Anisotropic two-photon Rabi model with a Kerr term: lowest level of a sector

A doublet (σz = ±1, σ₊ = σ₋† = |↑⟩⟨↓|) couples to an untruncated oscillator a. In units of a's quantum,
H = a†a + 2.5σz + 0.25a†²a² + 0.6(a²σ₊ + a†²σ₋) + 0.1(a†²σ₊ + a²σ₋).
Enclose the lowest energy E among the states that H connects to |0,↓⟩ (no quanta).

Bounds and percentage ranges are rounded outwards (lower ends down, upper ends up). Gaps, misses and percentage errors come from the printed numbers.

a²σ₊ annihilates |0,↓⟩, and a†²σ₊ and a†²σ₋ alternately generate |0,↓⟩, |2,↑⟩, |4,↓⟩, |6,↑⟩, |8,↓⟩, …. In this chain d(n) = ⟨n|H|n⟩ and β(n) = ⟨n−1|H|n⟩², counting sites from 0.
|4j,↓⟩: d(2j) = 4j − 2.5 + 0.25(4j)(4j−1) = 4j² + 3j − 2.5, β(2j) = 0.36(4j)(4j−1).
|4j+2,↑⟩: d(2j+1) = (4j+2) + 2.5 + 0.25(4j+2)(4j+1) = 4j² + 7j + 5, β(2j+1) = 0.01(4j+2)(4j+1).
Thus d = −2.5, 5, 4.5, 16, 19.5, 35, 42.5, 62, … and β = 0, 0.02, 4.32, 0.3, 20.16, 0.9, 47.52, 1.82, ….

For any weight q > 0, a link can lower the energy by at most qψ(n)² + (β/q)ψ(n−1)², by a completed square. So H ≥ diag R, with R(n) = d(n) − q(n) − β(n+1)/q(n+1) and q(0) = 0. The weights q(2j) = 4j and q(2j+1) = 2.5(4j+2) give
R(2j) = 4j² + 3j − 2.5 − 4j − 0.004(4j+1) = 4j² − 1.016j − 2.504,
R(2j+1) = 4j² + 7j + 5 − 2.5(4j+2) − 0.36(4j+3) = 4j² − 4.44j − 1.08.
So R = −2.504, −1.08, 0.48, −1.52, 11.464, … and E ≥ R(0) = −2.504.

Now keep sites 0 to 3 exact. For the tail, q(2j) = 1.6(4j) and q(2j+1) = 1.6(4j+2) give
R(2j) = 4j² + 3j − 2.5 − 1.6(4j) − 0.00625(4j+1) = 4j² − 3.425j − 2.50625,
R(2j+1) = 4j² + 7j + 5 − 1.6(4j+2) − 0.225(4j+3) = 4j² − 0.3j + 1.125.
Beyond site 3, R(n) ≥ R(4) = 6.64375 ≥ x = −2.5031, so there the pivots of H − x, eliminated inwards by p(n) = d(n) − x − β(n+1)/p(n+1), are at least q(n). From q(4) = 12.8, rounding down:
p(3): 18.5031 − 20.16/12.8 → 16.9281
p(2): 7.0031 − 0.3/16.9281 → 6.9853
p(1): 7.5031 − 4.32/6.9853 → 6.8846
p(0): 0.0031 − 0.02/6.8846 → 0.0001
All are positive, so E ≥ −2.5031. The state ψ = (200, −4, 1) has Σψ² = 40017 and Σdψ² = −100000 + 80 + 4.5 = −99915.5, and the links subtract 2(800√0.02 + 4√4.32) ≥ 242.9, so ⟨H⟩ ≤ (−99915.5 − 242.9)/40017 ≤ −2.5028.

The coupling lowers the level by S = d(0) − E ≈ 0.00291. Each row is a separate certificate, whose pivots keep more digits than the worked ones.
last site kept | lower (pivots) | upper (chain cut there) | gap/S | time
1 | −2.50293 | −2.50266 | 0.093 | 4 ms
2 | −2.5029057 | −2.5029044 | 4.5e-4 | 3 ms
3 | −2.502905097 | −2.502905040 | 2.0e-5 | 3 ms

The bound −2.504 misses by 38% of S, of which 65% is ⟨R⟩ − R(0) and 35% the dropped squares. Uncertified, ⟨a†a⟩ ≈ 9.93e-4 and ⟨σz⟩ ≈ −0.999.

Second-order perturbation theory about site 0 gives −2.5 − 0.02/7.5 ≈ −2.50266667, which is too high by 8.2% of S. Fourth order adds (0.02/7.5²)(0.02/7.5 − 4.32/7) ≈ −0.00021848, and the sum, −2.50288515, is too high by 0.68% to 0.69% of S. Without the odd links (rotating-wave approximation) the lowest level is the unpaired |0,↓⟩, at −2.5, which is too high by 100% of S.

With the couplings scaled by λ, new round weights, and the miss and S taken from each row's upper bound:
λ | bound from the least R | E | its miss/S
0.25 | −2.5002500 | [−2.5001676, −2.5001675] | 49%
0.5 | −2.501000 | [−2.500681, −2.500680] | 47%
1.5 | −2.51125 | [−2.50737, −2.50736] | 53%
2 | −2.52000 | [−2.51593, −2.51592] | 26%
3 | −2.6440 | [−2.5946, −2.5945] | 52%